Choosing moments to bound the energy of a 2×6 ladder in the Hubbard model

The 12 sites have one orbital each, and the 16 bonds are 1–2–3–4–5–6, 7–8–9–10–11–12, 1–7, 2–8, 3–9, 4–10, 5–11 and 6–12. The Hamiltonian is H = −t Σ hᵢⱼ + U Σ nᵢ↑nᵢ↓, where hᵢⱼ = Σσ (c†ᵢσ cⱼσ + h.c.) hops along a bond. Here t = 1 and U = 8, so energies are in units of t.

E₀ is the lowest energy of this finite lattice model with 12 electrons. Which of 10 families of constraints raise a lower bound on it most cheaply?

Bounds are rounded outwards (lower ones down, upper ones up). Unless stated otherwise, gaps and percentages come from the printed numbers.

The one-electron levels are ±2.802, ±2.247, ±1.445, ±0.802, ±0.555 and ±0.247, so 12 free electrons close a shell below a gap of 0.494, at a total of −16.20. With the interaction, the best determinant found, which breaks spin symmetry with |n↑ − n↓| up to 0.94, gives E₀ ≤ −3.823, and a Lanczos vector of spin 0 over 853,776 determinants gives E₀ ≤ −4.730. Their difference, 0.907, serves as the correlation energy.

A ground state makes the matrix ⟨A†B⟩ positive semidefinite for A, B in any list of operators, and has ⟨A†(Σnᵢ − 12)⟩ = 0, so the least ⟨H⟩ under these conditions is a lower bound. The first list has 1, cᵢσ, nᵢ, nᵢ↑nᵢ↓, cᵢ↑cᵢ↓, the spins Sᵢ and their adjoints. Averaging over spin rotations, particle–hole conjugation and the four permutations of the sites that preserve H leaves 99 unknown moments, and the bound is −16.196, which up to rounding is no better than dropping the interaction. No state has the optimal moments found. They make site 2 empty, single and double with probabilities p₀ = 0.000, p₁ = 1.000 and p₂ = 0.000, for which Cauchy–Schwarz limits √(⟨h₁₂⟩² + ⟨h₂₃⟩² + ⟨h₂₈⟩²) to √(8p₁)(√p₀ + √p₂) = 0.00, yet they have √(1.259² + 1.355² + 0.215²) = 1.86.

At site 2 the equations of motion are
  [c₂↑, H] = −c₁↑ − c₃↑ − c₈↑ + 8n₂↓c₂↑,
  [n₂↓c₂↑, H] = 8n₂↓c₂↑ − (n₂↓c₁↑ − S⁻₂c₁↓ + c†₁↓c₂↑c₂↓) − (n₂↓c₃↑ − S⁻₂c₃↓ + c†₃↓c₂↑c₂↓) − (n₂↓c₈↑ − S⁻₂c₈↓ + c†₈↓c₂↑c₂↓).
They suggest some of these 10 candidates, each taken together with adjoints, spin-rotated images and i ↔ j:
- Hubbard operators: nᵢ↓cᵢ↑ on the 12 sites
- bond hops: c†ᵢσ cⱼσ′ on the 16 bonds
- bond pairs: cᵢσ cⱼσ′ on the 16 bonds
- spin-dressed electrons: Sᶻᵢcⱼ↑ + S⁻ᵢcⱼ↓ on the 16 bonds
- pair-dressed holes: c†ⱼ↓cᵢ↑cᵢ↓ on the 16 bonds
- exchange operators: Sᵢ·Sⱼ on the 16 bonds
- distant spin dressings: Sᶻᵢcₖ↑ + S⁻ᵢcₖ↓ on the 18 pairs i, k two bonds apart
- distant pairs: cᵢσ cₖσ′ on the 18 pairs i, k two bonds apart
- two-site density matrices: ρ ⪰ 0 on the 16 bonds
- stationarity conditions: ⟨[H, A†B]⟩ = 0, true of any eigenstate, for A and B of the form cᵢ↑ or nᵢ↓cᵢ↑

Each round tries every candidate left. The table gives the share of the remaining gap that it closes, and in brackets the moments that it adds. Of those that close at least 2% and a third of the round's largest share, the best per added moment is kept. A row ends when its family is kept. Nothing tried in round 6 reaches 2%, so we stop there. Figures for sets whose bounds aren't printed use unrounded values.

candidate | round 1 | round 2 | round 3 | round 4 | round 5 | round 6
Hubbard operators | 86% (27) | 79% (21)
bond hops | 71% (183) | 57% (183) | 0% (183) | 13% (176) | 2% (143) | 1% (129)
bond pairs | 50% (78) | 29% (78) | 0% (78) | 0% (71) | 4% (71) | 0% (71)
spin-dressed electrons | 0% (105) | 31% (99) | 56% (139)
pair-dressed holes | 47% (92) | 21% (92) | 3% (132) | 1% (238) | 4% (220) | 1% (314)
exchange operators | 0% (79) | 0% (79) | 0% (79) | 0% (79) | 0% (79) | 0% (79)
distant spin dressings | 0% (125) | 20% (125) | 31% (170) | 56% (286) | 30% (276)
distant pairs | 0% (144) | 10% (144) | 0% (135) | 37% (135)
two-site density matrices | 33% (6)
stationarity conditions | 0% (30) | 0% (30) | 0% (23) | 0.1% (23) | 1% (23) | 0.4% (23)

round | added | moments | largest block | seconds for the kept set | E₀ ≥ | gap/correlation energy
1 | two-site density matrices | 105 | 4 | 0.1 | −12.401 | 846%
2 | Hubbard operators | 126 | 6 | 0.1 | −6.328 | 176%
3 | spin-dressed electrons | 265 | 14 | 0.2 | −5.433 | 78%
4 | distant pairs | 400 | 14 | 0.2 | −5.173 | 49%
5 | distant spin dressings | 676 | 23 | 0.5 | −5.039 | 34%

The spin-dressed electrons work together with the two-site density matrices: they raise the bound by under 0.001 in round 1, but by 2.348 in round 2. Once the Hubbard operators are in, the gain from bond hops falls from 4.397 to under 0.001. Leaving one family out of the final set multiplies its gap by 1.00 (two-site density matrices), 15 (Hubbard operators), 3.6 (spin-dressed electrons), 1.00 (distant pairs) and 1.43 (distant spin dressings).

Here are some uncertified moments of the optima found, beside the symmetry-averaged trial state's. Some spin correlations are left out.

moment | round 1 | round 2 | round 5 | trial state
⟨n₁↑n₁↓⟩ | 0.031 | 0.037 | 0.036 | 0.034
⟨n₂↑n₂↓⟩ | 0.031 | 0.048 | 0.046 | 0.043
⟨n₃↑n₃↓⟩ | 0.030 | 0.048 | 0.048 | 0.044
⟨h₁₂⟩ | 0.969 | 0.686 | 0.596 | 0.554
⟨h₁₇⟩ | 0.969 | 0.729 | 0.648 | 0.640
⟨h₂₃⟩ | 0.952 | 0.665 | 0.620 | 0.533
⟨h₂₈⟩ | 0.969 | 0.585 | 0.440 | 0.465
⟨h₃₄⟩ | 0.952 | 0.662 | 0.598 | 0.520
⟨S₁·S₂⟩ | – | – | −0.388 | −0.380
⟨S₁·S₇⟩ | – | – | −0.448 | −0.475
⟨S₂·S₃⟩ | – | – | −0.366 | −0.330
⟨S₂·S₈⟩ | – | – | −0.264 | −0.331

The mean occupations per one-electron orbital, each rounded on its own, are:

level | round 1 | round 2 | round 5 | trial state
−2.802 | 1.993 | 1.814 | 1.680 | 1.673
−2.247 | 1.996 | 1.747 | 1.633 | 1.610
−1.445 | 1.913 | 1.586 | 1.531 | 1.473
−0.802 | 1.987 | 1.372 | 1.401 | 1.276
−0.555 | 1.990 | 1.267 | 1.286 | 1.221
−0.247 | 1.015 | 1.123 | 1.147 | 1.091
0.247 | 0.985 | 0.877 | 0.853 | 0.909
0.555 | 0.010 | 0.733 | 0.714 | 0.779
0.802 | 0.013 | 0.628 | 0.599 | 0.725
1.445 | 0.087 | 0.414 | 0.469 | 0.527
2.247 | 0.004 | 0.253 | 0.367 | 0.390
2.802 | 0.007 | 0.186 | 0.320 | 0.327

With the multipliers checked in interval arithmetic, the families kept give −5.039 ≤ E₀ ≤ −4.730. For other values of U, here is the bracket with the first list and Hubbard operators, and the share of it that one more family closes.

U | −8 | −2 | 1 | 2 | 4 | 16
E₀ ≤ | −52.730 | −23.103 | −13.419 | −11.103 | −7.846 | −2.560
E₀ ≥ | −54.328 | −23.854 | −13.682 | −11.854 | −9.295 | −3.701
bond hops | 0% | 0% | 0% | 0% | 0% | 0%
bond pairs | 0% | 0% | 0% | 0% | 0% | 0%
spin-dressed electrons | 9% | 11% | 47% | 51% | 53% | 59%
pair-dressed holes | 12% | 7% | 5% | 4% | 3% | 2%
exchange operators | 0% | 0% | 0% | 0% | 0% | 0%
distant spin dressings | 5% | 24% | 44% | 40% | 36% | 19%
distant pairs | 0% | 0% | 0% | 0% | 0% | 0%
two-site density matrices | 0% | 0% | 0% | 0% | 0% | 0%
stationarity conditions | 0% | 0% | 0% | 0% | 0% | 0%